Lehmann's bounds on four ¹A₁g levels of two electrons on five charges 5/4 (centred square, R = 1.5 bohr)

Two electrons move in the continuum around fixed point charges: X(2), X(3), X(4) and X(5) go round a square, at a distance R from X(1) at its centre, where R = 1.5. In atomic units Ĥ = h₁ + h₂ + 1/r₁₂, with h = −∇²/2 − (5/4)/r_X(1) − (5/4)/r_X(2) − (5/4)/r_X(3) − (5/4)/r_X(4) − (5/4)/r_X(5). Energies omit the Coulomb energy among the centres, 4·(25/16)/1.5 + 4·(25/16)/2.121 + 2·(25/16)/3 ≈ 8.155. The point group is D4h, with X(1) at (0, 0, 0) and X(2) at (1.50, 0, 0) and the others placed by symmetry. In the sector ¹A₁g (totally symmetric), the levels are E₀ ≤ E₁ ≤ …, with each multiplet counted once. Enclose the lowest few together.

Energy bounds are rounded outwards (lower ones and ρ down, upper ones up), and certified gaps are rounded up. Heights above E₀ and their percentages come from the printed bounds.

The states of h below −0.92 are counted by the eigenvalues above 1 of its Birman–Schwinger kernel. Expanding that in 1425 Sturmians, with a bound on the rest, shows that eigenvalue number 29 is at most 0.97, so there are only 28: 5×a₁g + 5×eu + 2×b₁g + 3×a₂u + 2×b₂g + 2×eg + b₂u + b₁u. Gaussian orbitals |i⟩ approximate those, and 2×eu + 2×a₁g + b₂g + eg more allow for correlation. Bounds on their residuals prove h ≥ Σ eᵢ|i⟩⟨i| − 0.92(1 − P), where P projects on all 37. These are the main ones used below, with their radius about the centre of charge, their mean inverse distance from each kind of centre (which shows where they sit) and their e:

orbital | √⟨r²⟩ | ⟨1/r_X(1)⟩ | ⟨1/r_X(2)⟩ | e
1a₁g | 1.12 | 1.39 | 0.69 | −4.082
1eu | 1.64 | 0.73 | 0.72 | −3.101
1b₁g | 1.88 | 0.60 | 0.75 | −2.526
2a₁g | 1.93 | 1.01 | 0.61 | −2.407
3a₁g | 2.5 | 0.49 | 0.43 | −1.712
4a₁g | 3.6 | 0.48 | 0.35 | −1.326
5a₁g | 4.4 | 0.30 | 0.28 | −1.025

Without repulsion a configuration has its bare energy, the sum of its e. A state with an electron outside P is only known to lie above −4.082 − 0.92 = −5.002, a ceiling on every bound from these orbitals. Bazley's projection restores part of the repulsion: by Cauchy–Schwarz, 1/r₁₂ is at least the operator that is (Q r₁₂ Q)⁻¹ on a set Q of configurations and 0 elsewhere, so that replacement lowers every level.

Alone in Q, a configuration is lifted by 1/⟨r₁₂⟩, which is less than its true ⟨1/r₁₂⟩, while the others stay at their bare energies. The lowest few are:

sector | configuration | bare | ⟨r₁₂⟩ | bare + 1/⟨r₁₂⟩ | ⟨1/r₁₂⟩
¹A₁g | (1a₁g)² | −4.082 − 4.082 = −8.164 | 1.443 | −7.47 | 0.910
¹A₁g | 1a₁g 2a₁g | −4.082 − 2.407 = −6.489 | 1.963 | −5.98 | 0.794
¹A₁g | (1eu)² | −3.101 − 3.101 = −6.202 | 2.060 | −5.72 | 0.723
¹A₁g | 1a₁g 3a₁g | −4.082 − 1.712 = −5.794 | 2.546 | −5.40 | 0.479
¹A₁g | 1a₁g 4a₁g | −4.082 − 1.326 = −5.408 | 3.556 | −5.13 | 0.396
¹A₁g | 1a₁g 5a₁g | −4.082 − 1.025 = −5.107 | 4.302 | −4.87 | 0.295
¹A₁g | (1b₁g)² | −2.526 − 2.526 = −5.052 | 2.431 | −4.64 | 0.582

That projection supplies a ρ ≤ Eₙ. Take the lowest n Ritz functions ψ of K correlated Gaussians, with upper bounds λ and residuals r = (Ĥ − λ)ψ. If their matrix of (Ĥ − x)(Ĥ − ρ) has k negative eigenvalues, then at least k levels lie between x and ρ, so Eₙ₋ₖ > x. That is Lehmann's bound. Even with half its kinetic energy, h is certified to stay above −5.1. So with T the electrons' kinetic energy and any s > 0, Ĥ + c ≥ (T + s)/2 for c = 10.2 + s/2. Dividing the product by Ĥ + c gives a weighted bound, in which (ρ + c)μ takes the place of ‖r‖² when x is near λ, for a certified μ ≥ 2⟨r|(T + s)⁻¹|r⟩. For comparison, "one by one" estimates the gap from applying that to single functions from the top down, each taking as its ρ the better of the result for the level above and Bazley's bound on it.

¹A₁g has 7·8/2 (a₁g⊗a₁g) + 7·8/2 (eu⊗eu) + 2·3/2 (b₁g⊗b₁g) + 3·4/2 (a₂u⊗a₂u) + 3·4/2 (b₂g⊗b₂g) + 3·4/2 (eg⊗eg) + 1·2/2 (b₂u⊗b₂u) + 1·2/2 (b₁u⊗b₁u) = 79 configurations. With Q made from the lowest orbitals:

orbitals | size of Q | E₀ ≥ | E₁ ≥ | E₂ ≥ | E₃ ≥ | E₄ ≥
1 | 1 | −7.472 | −6.489 | −6.202 | −5.794 | −5.408
3 | 2 | −7.449 | −6.489 | −5.794 | −5.686 | −5.408
4 | 3 | −7.447 | −6.489 | −5.794 | −5.667 | −5.408
5 | 5 | −7.415 | −5.922 | −5.794 | −5.607 | −5.408
7 | 7 | −7.411 | −5.922 | −5.794 | −5.601 | −5.408
12 | 13 | −7.406 | −5.914 | −5.595 | −5.408 | −5.385
17 | 24 | −7.399 | −5.894 | −5.588 | −5.384 | −5.107
28 | 47 | −7.397 | −5.890 | −5.584 | −5.371 | −5.089
32 | 62 | −7.388 | −5.864 | −5.574 | −5.370 | −5.063
37 | 79 | −7.379 | −5.850 | −5.570 | −5.363 | −5.059

Take n = 4, ρ = −5.059, s = 2 and c = 11.2. In brackets is each Ritz value's gap to its weighted lower bound, with both rounded outwards:

K | λ₀ | λ₁ | λ₂ | λ₃ | seconds
4 | −7.136 (3.331) | −5.601 (2.657) | −5.340 (2.581) | −5.099 (2.551) | 0.6
8 | −7.292 (1.465) | −5.708 (1.866) | −5.460 (1.556) | −5.200 (1.590) | 1.3
16 | −7.328 (0.112) | −5.775 (0.950) | −5.502 (0.872) | −5.301 (0.914) | 3.0
32 | −7.341 (0.027) | −5.796 (0.134) | −5.531 (0.260) | −5.331 (0.365) | 9.4
64 | −7.3447 (0.0046) | −5.802 (0.023) | −5.539 (0.029) | −5.340 (0.073) | 29
128 | −7.34532 (0.00072) | −5.8035 (0.0037) | −5.5404 (0.0058) | −5.341 (0.015) | 110

At K = 128, the certified gaps compare with the estimates from the matrix's diagonal alone:

level | ‖r‖²/(ρ − λ) | unweighted gap | μ(ρ + c)/(ρ − λ) | weighted gap | one by one
E₀ | 0.240/2.28632 ≈ 0.10 | 0.11 | 0.000267·6.141/2.28632 ≈ 0.00072 | 0.00072 | 0.00094
E₁ | 0.251/0.7445 ≈ 0.34 | 0.40 | 0.000435·6.141/0.7445 ≈ 0.0036 | 0.0037 | 0.0099
E₂ | 0.201/0.4814 ≈ 0.42 | 0.52 | 0.000446·6.141/0.4814 ≈ 0.0057 | 0.0058 | 0.014
E₃ | 0.210/0.282 ≈ 0.74 | 0.59 | 0.000629·6.141/0.282 ≈ 0.014 | 0.015 | 0.014

level | leading configurations (uncertified) | best enclosure | height above E₀
E₀ | (1a₁g)² 95% | [−7.34604, −7.34532] | —
E₁ | 1a₁g 2a₁g 78%, (1eu)² 12% | [−5.8072, −5.8035] | [1.53812, 1.54254] (±0.14%)
E₂ | (1eu)² 73%, 1a₁g 2a₁g 9% | [−5.5462, −5.5404] | [1.79912, 1.80564] (±0.18%)
E₃ | 1a₁g 3a₁g 87%, (1eu)² 6% | [−5.356, −5.341] | [1.98932, 2.00504] (±0.39%)